NH⁷⁺ at a bond length of 0.4, 4pπ state: a lower bound for an excited state, by cutting at its nodes

An electron moves around two fixed nuclei on the z axis: A, of charge 7, at z = −0.2, and B, of charge 1, at z = 0.2. Its distances are a from A and b from B. In atomic units, without the constant Coulomb energy between A and B,
  H = −∇²/2 + V, with V = −7/a − 1/b.
Use the prolate spheroidal coordinates λ = 5(a + b)/2 and μ = 5(a − b)/2, and let p = λ² − μ², so that λ ≥ 1, −1 ≤ μ ≤ 1 and V = 30μ/p − 40λ/p. The eigenfunctions with angular momentum 1 about the axis can be taken to be (x + iy) times a function of λ times a function of μ. E is the energy of the one with two nodes in λ and no nodes in μ, named here by its united-atom limit. Numerically, E ≈ −1.95388 (computed). The task is to prove E ≥ −1.955 without a basis set.

With the factor x + iy taken out, 0.08p(H + 1.955) acts as the sum of
  L = −(λ² − 1)∂²/∂λ² − 4λ∂/∂λ + 0.1564λ² − 3.2λ and
  M = −(1 − μ²)∂²/∂μ² + 4μ∂/∂μ + 2.4μ − 0.1564μ².
Let F be L's eigenvalue with two nodes, and G be M's with no nodes. If −1.955 is replaced by a higher energy, F + G falls, because p > 0, and it vanishes at E. So the claim is that F + G ≥ 0. Numerically F ≈ 0.31834 and G ≈ −0.31324, so the two lower bounds can afford to lose 0.00510 between them.

To bound an eigenvalue with n nodes, cut the range at any n points. Vanishing there is n conditions, so by the min–max principle the eigenvalue is at least the lowest of the pieces' own lowest eigenvalues, for functions that vanish at the cuts. Nothing is lost if the cuts are at the true nodes. By Barta's inequality, a piece's lowest eigenvalue is at least the infimum of w = Lφ/φ, or Mφ/φ, for any smooth φ that is positive inside it. Take φ to be exp(−S) times a factor that vanishes at the cuts, with separate coefficients in S on each piece. Each round works on one variable, and first tries moving its cuts, if any are free to move. If there are none, or that wins back too little of the loss, it adds a term instead. The terms to try are drawn at random from a short list, with some constants sized from the computed mean of λ on its outermost piece. They are judged by the total over the pieces, since moving the cuts can share out a gain. Optimized values are only computed. The losses come from the printed numbers, as does the final percentage, which is rounded up.

A hydrogen-like 4p orbital with this energy has its radial nodes at r ≈ 0.699 and 1.83. At that distance from the axis in the midplane, λ = √(1 + 25r²), so first cut at λ = 3.6 and 9.2. With only λ in S, some piece has no bound (computed), so include ln(λ) too.
On 1 ≤ λ ≤ 3.6, with φ = (3.6 − λ) exp(−αλ − β ln(λ)),
  w = −β(λ² − 1)/λ² + 4β + (4α − 3.2)λ + 0.1564λ² − 2β(λ² − 1)/(λ(3.6 − λ)) − 2α(λ² − 1)/(3.6 − λ) + 4λ/(3.6 − λ) − (β/λ + α)²(λ² − 1).
The best choice is α ≈ 0.5714 and β ≈ −0.0263, for which inf w ≈ 0.68.
On 3.6 ≤ λ ≤ 9.2, with φ = (9.2 − λ)(λ − 3.6) exp(−αλ − β ln(λ)),
  w = −β(λ² − 1)/λ² + 4β + (4α − 3.2)λ + 0.1564λ² + 2β(12.8 − 2λ)(λ² − 1)/(λ(9.2 − λ)(λ − 3.6)) − (2 + 51.2λ − 10λ²)/((9.2 − λ)(λ − 3.6)) + 2α(12.8 − 2λ)(λ² − 1)/((9.2 − λ)(λ − 3.6)) − (β/λ + α)²(λ² − 1).
The best choice is α ≈ 0.373 and β ≈ 0.183, for which inf w ≈ −0.22.
On λ ≥ 9.2, with φ = (λ − 9.2) exp(−αλ − β ln(λ)),
  w = −β(λ² − 1)/λ² + 4β + (4α − 3.2)λ + 0.1564λ² + 2β(λ² − 1)/(λ(λ − 9.2)) + 2α(λ² − 1)/(λ − 9.2) − 4λ/(λ − 9.2) − (β/λ + α)²(λ² − 1).
The best choice is α ≈ 0.3954 and β ≈ −1.311, for which inf w ≈ −0.85.

μ needs no cut.
On −1 ≤ μ ≤ 1, with φ = exp(−αμ),
  w = −α²(1 − μ²) + (2.4 − 4α)μ − 0.1564μ².
The best choice is α ≈ 0.576, for which inf w ≈ −0.345.

Round 1. The bounds lose 1.2 on F and 0.032 on G, so work on F. The lowest piece is λ ≥ 9.2. A piece's level rises as it shrinks, so adjust the cuts numerically, towards equal bounds. Rounded, the new cuts are at λ = 3.87 and 9.59, and inf w on the pieces is 0.182, 0.220 and 0.183.

Round 2. The bounds lose 0.14 on F and 0.032 on G, so work on F. An attempt to move the cuts gains little. The piece whose bound is furthest below its own computed level is λ ≥ 9.59, where the best S is about 0.3954λ − 1.39 ln(λ), for which w is 15.03, 1.00, 0.39, 3.11 and 9.56 at λ = 10, 12, 17, 29 and 53. Try another term in S:
  term | inf w on each piece
  λ³ | 0.227, 0.225, 0.183
  ln(20 + λ) | 0.227, 0.224, 0.651
  1/(20 + λ) | 0.226, 0.223, 0.621
  1/(1 + λ) | 0.194, 0.223, 0.674
On the unbounded piece, λ² or λ³ would send w to −∞, so neither is ever used there, and the last entry in such a row is just the old bound.
Keep ln(20 + λ), which has the highest total, so that S = αλ + β ln(λ) + γ ln(20 + λ).

Round 3. The bounds lose 0.094 on F and 0.032 on G, so work on F. The lowest piece is 3.87 ≤ λ ≤ 9.59. A piece's level rises as it shrinks, so adjust the cuts numerically, towards equal bounds. Rounded, the new cuts are at λ = 3.8231 and 9.4746, and inf w on the pieces is 0.3069, 0.3067 and 0.3068.

Round 4. The bounds lose 0.012 on F and 0.032 on G, so work on G. The best S is about 0.576μ, for which w is −0.276, −0.336, −0.332, −0.265 and −0.143 at μ = −0.9, −0.5, 0, 0.4 and 0.8. Try another term in S:
  term | inf w
  ln(1 + μ²) | −0.3213
  μ⁴ | −0.3412
  1/(2 + μ) | −0.3338
  1/(2 − μ) | −0.3324
  ln(2 + μ) | −0.3297
Keep ln(1 + μ²), so that S = αμ + β ln(1 + μ²).

Round 5. The bounds lose 0.012 on F and 0.0081 on G, so work on F. An attempt to move the cuts gains little. The piece whose bound is furthest below its own computed level is λ ≥ 9.4746, where the best S is about 0.335209λ − 2.84 ln(λ) + 5.5 ln(20 + λ), for which w is 2.038, 0.315, 0.323, 1.702 and 26.758 at λ = 10, 12, 17, 29 and 52. Try another term in S:
  term | inf w on each piece
  ln(1 + λ) | 0.3089, 0.3075, 0.3389
  1/λ | 0.3084, 0.3075, 0.3411
  λ² | 0.3099, 0.3074, 0.3068
Keep 1/λ, which has the highest total, so that S = αλ + β ln(λ) + γ ln(20 + λ) + δ/λ.

Round 6. The bounds lose 0.011 on F and 0.0081 on G, so work on F. The lowest piece is 3.8231 ≤ λ ≤ 9.4746. A piece's level rises as it shrinks, so adjust the cuts numerically, towards equal bounds. Rounded, the new cuts are at λ = 3.8196 and 9.4657, and inf w on the pieces is 0.3145, 0.3145 and 0.3146.

Round 7. The bounds lose 0.0038 on F and 0.0081 on G, so work on G. The best S is about 0.59207μ + 0.0184 ln(1 + μ²), for which w is −0.2833, −0.3212, −0.3137, −0.3206 and −0.2644 at μ = −0.9, −0.5, 0, 0.4 and 0.8. Try another term in S:
  term | inf w
  1/(2 + μ) | −0.3176
  ln(2 + μ) | −0.3170
  μ⁶ | −0.3196
  1/(2 − μ) | −0.3194
Keep ln(2 + μ), so that S = αμ + β ln(1 + μ²) + γ ln(2 + μ).

Round 8. The bounds lose 0.0038 on F and 0.0038 on G, so work on F. An attempt to move the cuts gains little. The piece whose bound is furthest below its own computed level is λ ≥ 9.4657, where the best S is about 0.395474λ − 0.14209 ln(λ) − 1.175 ln(20 + λ) + 11.1/λ, for which w is 0.8401, 0.3149, 0.3162, 0.5920 and 2.8696 at λ = 10, 12, 17, 29 and 52. Try another term in S:
  term | inf w on each piece
  1/(20 + λ) | 0.3165, 0.3145, 0.3257
  ln(1 + λ) | 0.3162, 0.3145, 0.3264
  1/(1 + λ) | 0.3165, 0.3145, 0.3263
  λ² | 0.3166, 0.3145, 0.3146
  λ³ | 0.3167, 0.3145, 0.3146
Keep 1/(1 + λ), which has the highest total, so that S = αλ + β ln(λ) + γ ln(20 + λ) + δ/λ + η/(1 + λ).

Round 9. The bounds lose 0.0038 on F and 0.0038 on G, so work on F. The lowest piece is 3.8196 ≤ λ ≤ 9.4657. A piece's level rises as it shrinks, so adjust the cuts numerically, towards equal bounds. Rounded, the new cuts are at λ = 3.81874 and 9.46291, and inf w on the pieces is 0.31802, 0.31806 and 0.31803.

The bounds are now about 0.31802 and −0.31704, whose sum is safely positive. So it is enough to prove F ≥ 0.3175 and G ≥ −0.3175. On each piece, try subsets of the terms, and keep the fewest that leave room for rounding. Round their coefficients one at a time, optimizing the rest again. With these rounded coefficients, each piece's inequality is one for a polynomial on an interval, and is proved by Bernstein subdivision:
  1 ≤ λ ≤ 3.81874: φ = (3.81874 − λ) exp(−S) with S = 2.2623λ + 2.9671 ln(λ) − 50.9 ln(20 + λ) + 0.57/λ + 7/(1 + λ) gives w ≥ 0.3175
  3.81874 ≤ λ ≤ 9.46291: φ = (9.46291 − λ)(λ − 3.81874) exp(−S) with S = 0.395373λ − 0.0444 ln(λ) − 0.02/λ gives w ≥ 0.3175
  λ ≥ 9.46291: φ = (λ − 9.46291) exp(−S) with S = 0.38428λ − 3.3964 ln(λ) + 3.4 ln(20 + λ) + 50.7/λ − 70/(1 + λ) gives w ≥ 0.3175
  −1 ≤ μ ≤ 1: φ = exp(−S) with S = 0.608μ + 0.012 ln(1 + μ²) − 0.036 ln(2 + μ) gives w ≥ −0.3175
Hence F + G ≥ 0, and E ≥ −1.955, which is within 0.058% of the computed E.